A strict-correlation bound on the ground state of two electrons hopping on 10 sites of a honeycomb lattice

A finite lattice model has two spin-polarized electrons, at most one per site. Along two unit vectors at 60°, the sites are A (3,0), B (1,1), C (2,1), D (0,2), E (2,2), F (3,2), G (0,3), H (1,3), J (1,4), K (0,5):

      A
   B C
  D   E F
   G H
      J
     K

The Coulomb pair energy 36/r is rounded to w = 36, 21, 18, 14, 12, 10, 10, 8 at squared distances r² = 1, 3, 4, 7, 9, 12, 13, 19. An attraction −w to H (−50 on the site itself) gives the rounded site energies v = A −14, B −18, C −21, D −21, E −36, F −21, G −36, H −50, J −36, K −21. With n_i counting the particles on site i, the Hamiltonian is Ĥ = T + Σ v_i n_i + W, where W is the total repulsion and T hops with amplitude −t = −2 along the bonds AC, BC, BD, CE, DG, EF, EH, GH, HJ, JK. E₀ is its lowest eigenvalue.

Bounds are rounded outwards (lower ones down, upper ones up). Gaps come from the printed numbers.

The pair energies are
   B  C  D  E  F  G  H  J  K
A 21 36 14 21 18 12 14 10  8
B    36 36 21 14 21 18 12 10
C       21 36 21 18 21 14 10
D          18 12 36 21 14 12
E             36 21 36 21 14
F                14 21 18 12
G                   36 21 18
H                      36 21
J                         36

Upper bounds. Without hopping, a best configuration (list of occupied sites) is EG, with repulsion 21 and site energy −72, so E₀ ≤ −51. A trial vector from diagonalizing 45 states gives E₀ ≤ −55.71, with ⟨n⟩ = A 0.03, B 0.04, C 0.19, D 0.004, E 0.58, F 0.07, G 0.15, H 0.60, J 0.31, K 0.03. Gaps are relative to the 4.71 that hopping gains.

Lower bounds. For any potential u, Ĥ = (T + Σ (v_i + u_i) n_i) + (W − Σ u_i n_i). The first part describes free fermions, and is at least the sum of its lowest filled levels, which are rounded down here. The second is classical, and is at least its minimum over the 45 configurations.
1. Take u = 0. The filled levels sum to −50.82 − 36.46 = −87.28. The classical minimum is 8, at AK. So E₀ ≥ −79.28 (gap 500%).
2. Take u = −v, which leaves bare hopping. The filled levels sum to −4.57 − 3.07 = −7.64. The classical minimum is 21 − 72 = −51, at EG (tied with EJ and GJ). So E₀ ≥ −58.64 (gap 62%).
3. Take the mean field of the trial occupations, Σ_{j≠i} w_ij ⟨n_j⟩, rounded and shifted: u = (0, 4, 10, 5, 8, 12, 12, 10, 8, 3). The filled levels sum to −40.88 − 28.42 = −69.30. The classical minimum is 14 − 24 = −10, at FG. So E₀ ≥ −79.30 (gap 501%).
4. Maximize over u, which is Kohn–Sham theory with the strictly correlated functional, and round: u = (0, 4, 7, 7, 20, 7, 20, 33, 20, 7). The filled levels sum to −20.47 − 18.06 = −38.53. The classical minimum is 14 − 33 = −19, at AH (tied with BH, CH, DH, EG, EJ, FH, GJ and HK). So E₀ ≥ −57.53 (gap 39%).

Before u is rounded, mixtures of the free ground states and of the classical minima share one density, A 0.05, B 0.06, C 0.25, D 0.02, E 0.48, F 0.08, G 0.17, H 0.52, J 0.31, K 0.05 (uncertified; rounding makes them total 1.99). The determinant of the filled levels is itself a trial state, with energy at most −53.8. The gap of 1.82 has two sources: the trial vector lies 0.66 above step 4's sum of levels and 1.16 above its classical minimum. Eight of the vector's likeliest configurations are
configuration | repulsion W | Σu | W − Σu above its minimum | probability
EH | 36 | 53 | 2 | 0.249
EJ | 21 | 40 | 0 | 0.207
CH | 21 | 40 | 0 | 0.154
EG | 21 | 40 | 0 | 0.113
FH | 21 | 40 | 0 | 0.058
HJ | 36 | 53 | 2 | 0.057
BH | 18 | 37 | 0 | 0.034
AH | 14 | 33 | 0 | 0.028

Changing the hopping, with u optimized anew and each gap relative to that hopping's gain:
t | E₀ ≥, with u = 0 | E₀ ≥, best u | E₀ ≤ | gap
1 | −78.4 | −54.01 | −52.87 | 61%
2 | −79.3 | −57.53 | −55.71 | 39%
8 | −93.0 | −78.67 | −76.00 | 11%
20 | −133.6 | −123.15 | −120.33 | 4.1%
80 | −359.8 | −351.39 | −348.24 | 1.1%